The C6–C7 π bond order in isoalloxazine from energy bounds alone

Isoalloxazine, C₁₀H₆N₄O₂, has the SMILES O=c1nc2[nH]c3ccccc3nc-2c(=O)[nH]1, whose order numbers its heavy atoms. It is held planar, with these (y, z) in Å: O1 (−1.45, 4.69), C2 (−0.85, 3.63), N3 (−1.49, 2.40), C4 (−0.75, 1.32), N5 (−1.37, 0.10), C6 (−0.70, −1.10), C7 (−1.37, −2.34), C8 (−0.62, −3.51), C9 (0.78, −3.47), C10 (1.45, −2.26), C11 (0.72, −1.05), N12 (1.39, 0.15), C13 (0.72, 1.25), C14 (1.44, 2.57), O15 (2.65, 2.69), N16 (0.57, 3.64). Hydrogens lie on the outer bisectors, with N–H = 1.01 Å and C–H = 1.09 Å. Ĥ is the Coulomb Hamiltonian of 18 π electrons (92 more are frozen) in 11 orbitals: π₁² π₂² π₃² π₄² π₅² π₆² π₇² π₈² π₉² of Hartree–Fock (RHF) in 6-31G, and the lowest 2 of the 7 virtual π combinations closest to the STO-3G space. Its rounded integrals define a finite-basis problem, not the continuum one. Energies are in mEh, with totals counted from E(RHF) = −749.397 Eh. The Fock levels are π₁ −682 (18% on N5), π₂ −629 (22% on N16), π₃ −579, π₄ −537, π₅ −516 (25% on N12), π₆ −442 (23% on N3), π₇ −419 (40% on N16), π₈ −373 (30% on C7), π₉ −334 (21% on N3), π₁₀ 57 (27% on N12) and π₁₁ 145 (23% on C4). Percentages are uncertified weights of orbitals on atoms and, below, of vectors in excitations i → a of the RHF determinant (only the largest are listed).

ψ is the lowest of 1210 ¹A′ states (in Cs), and A is the C6–C7 π bond order, ½(u†v + v†u) summed over spin, for their atomic p_x orbitals u and v. Operators are projected on these states. Atomic orbitals are the valence STO-3G functions, projected on all valence π orbitals, inactive ones included, and Löwdin-orthogonalized. Enclose ⟨A⟩ in ψ from the concavity of the lowest energy of Ĥ + λA, using a sharp floor under the second level and these trial states, found anew at each λ in fixed orbitals: Ritz vectors in the Hartree–Fock determinant's Krylov spaces. Bounds are rounded outwards. Widths are taken from the printed bounds; other table entries, intermediate steps and diagnostics use unrounded values.

As exceptions, the worked example's bounds on ⟨A⟩, its δ, each λ* and ratios quoted in the text come from the printed numbers. The Ritz bound U is rounded up, and Temple's L down.

Shell by shell, RHF gives 2×0.02721 (π₁) + 2×0.05486 (π₂) + 2×0.00171 (π₃) + 2×0.04117 (π₄) + 2×0.07737 (π₅) − 2×0.02657 (π₆) − 2×0.00002 (π₇) + 2×0.05841 (π₈) + 2×0.06415 (π₉) ≈ 0.5966. A's spectrum lies between A₋ = −0.34 and A₊ = 0.92. With ψ as a trial state, the lowest ¹A′ level of Ĥ + λ(A − 0.6) obeys E₀(λ) ≤ E₀(0) + λ(⟨A⟩ − 0.6). So ⟨A⟩ is enclosed by a Ritz bound U ≥ E₀(0) and Temple's L = E − σ²/(β − E) ≤ E₀(±λ), where E and σ are a trial state's mean energy and spread. β is the second level (at λ = 0, 89% π₉ → π₁₀) rounded down, and is proved by an untimed Cholesky factorization after lifting the lowest state. λ is in mEh.

Krylov 4 (4 functions) has U = −25.540. At λ = 50, L = −26.1692 − 12.500²/(196 + 26.1692) ≈ −26.873, so ⟨A⟩ ≥ 0.6 + (−26.873 + 25.540)/50 ≈ 0.573. At λ = −50, L = −25.6913 − 11.688²/(199 + 25.6913) ≈ −26.300, so ⟨A⟩ ≤ 0.6 + (−25.540 + 26.300)/50 ≈ 0.616.
λ | E | σ | β | L | ⟨A⟩
−200 | −30.347 | 19.3 | 195 | −32.007 | ≤ 0.633
−100 | −26.572 | 14.0 | 199 | −27.445 | ≤ 0.620
−50 | −25.691 | 11.7 | 199 | −26.300 | ≤ 0.616
−20 | −25.510 | 10.9 | 199 | −26.043 | ≤ 0.626
−10 | −25.510 | 10.8 | 199 | −26.034 | ≤ 0.650
0 | −25.540 | 10.9 | 199 | −26.065 | –
10 | −25.601 | 11.0 | 198 | −26.140 | ≥ 0.540
20 | −25.694 | 11.2 | 198 | −26.255 | ≥ 0.564
50 | −26.169 | 12.5 | 196 | −26.873 | ≥ 0.573
100 | −27.665 | 16.5 | 192 | −28.911 | ≥ 0.566
200 | −33.786 | 28.3 | 179 | −37.545 | ≥ 0.539

Summed over excited states, the uncertified curvature −E₀″(0) is χ = 2×0.0844²/225 (89% π₉ → π₁₀) + 2×0.0801²/268 (83% π₈ → π₁₀) + 2×0.106²/304 (50% π₉ → π₁₁) + 2×0.0911²/391 (63% π₅ → π₁₀) + … ≈ 0.000353. If the uncertainty δ = U − L(0) = 0.525 and χ stayed constant, ±λ would give a width of 2δ/λ + χλ, which is least, 0.039, at λ* = √(1.050/0.000353) ≈ 55. Of the actual 0.043, rounding aside, about 45% comes from the errors of L, 42% from curvature and the rest from the error of U. Upper bounds E cannot replace L: doing so at λ = ±1 would claim [0.59528, 0.59559], and miss the true 0.59508.

For each trial space, trying round λ in a range set by λ*, the excitation gap and A's spread, and with the width in units of 0.00149, the distance from RHF's 0.59657 to the uncertified true 0.59508:
trial | dimension | ms each | δ | λ* | best λ tried | lower | upper | width
RHF | 1 | <0.1 | 120 | 820 | 200, −500 | −0.2 | A₊ | 750
Krylov 2 | 2 | 2 | 11 | 250 | ±200 | 0.48 | 0.70 | 150
Krylov 4 | 4 | 3 | 0.53 | 55 | ±50 | 0.573 | 0.616 | 29
Krylov 6 | 6 | 4 | 0.065 | 19 | ±20 | 0.587 | 0.602 | 10
Krylov 8 | 8 | 6 | 0.0086 | 7.0 | ±5 | 0.5924 | 0.5977 | 3.6
Krylov 12 | 12 | 9 | 0.00011 | 0.79 | ±1 | 0.59479 | 0.59538 | 0.40

From Krylov 4 to Krylov 12, δ shrinks 4800-fold and the width 73-fold. The RHF value, 0.5965703, is first excluded by Krylov 12, and that proves that correlation in this space lowers ⟨A⟩ by 0.00119 to 0.00179. Of the uncertified shift, −0.00149, changes of occupation (chiefly π₅ −0.012, π₈ −0.011, π₉ −0.016, π₁₀ +0.038 and π₁₁ +0.024) supply −0.00248. The other 0.00099 is off-diagonal, A_pq times the density matrix, with its largest terms from π₈–π₁₀ (2×0.0667×(−0.0127) ≈ −0.0017), π₅–π₈ (2×0.0893×0.00726 ≈ 0.0013) and π₈–π₉ (2×0.102×0.00535 ≈ 0.0011).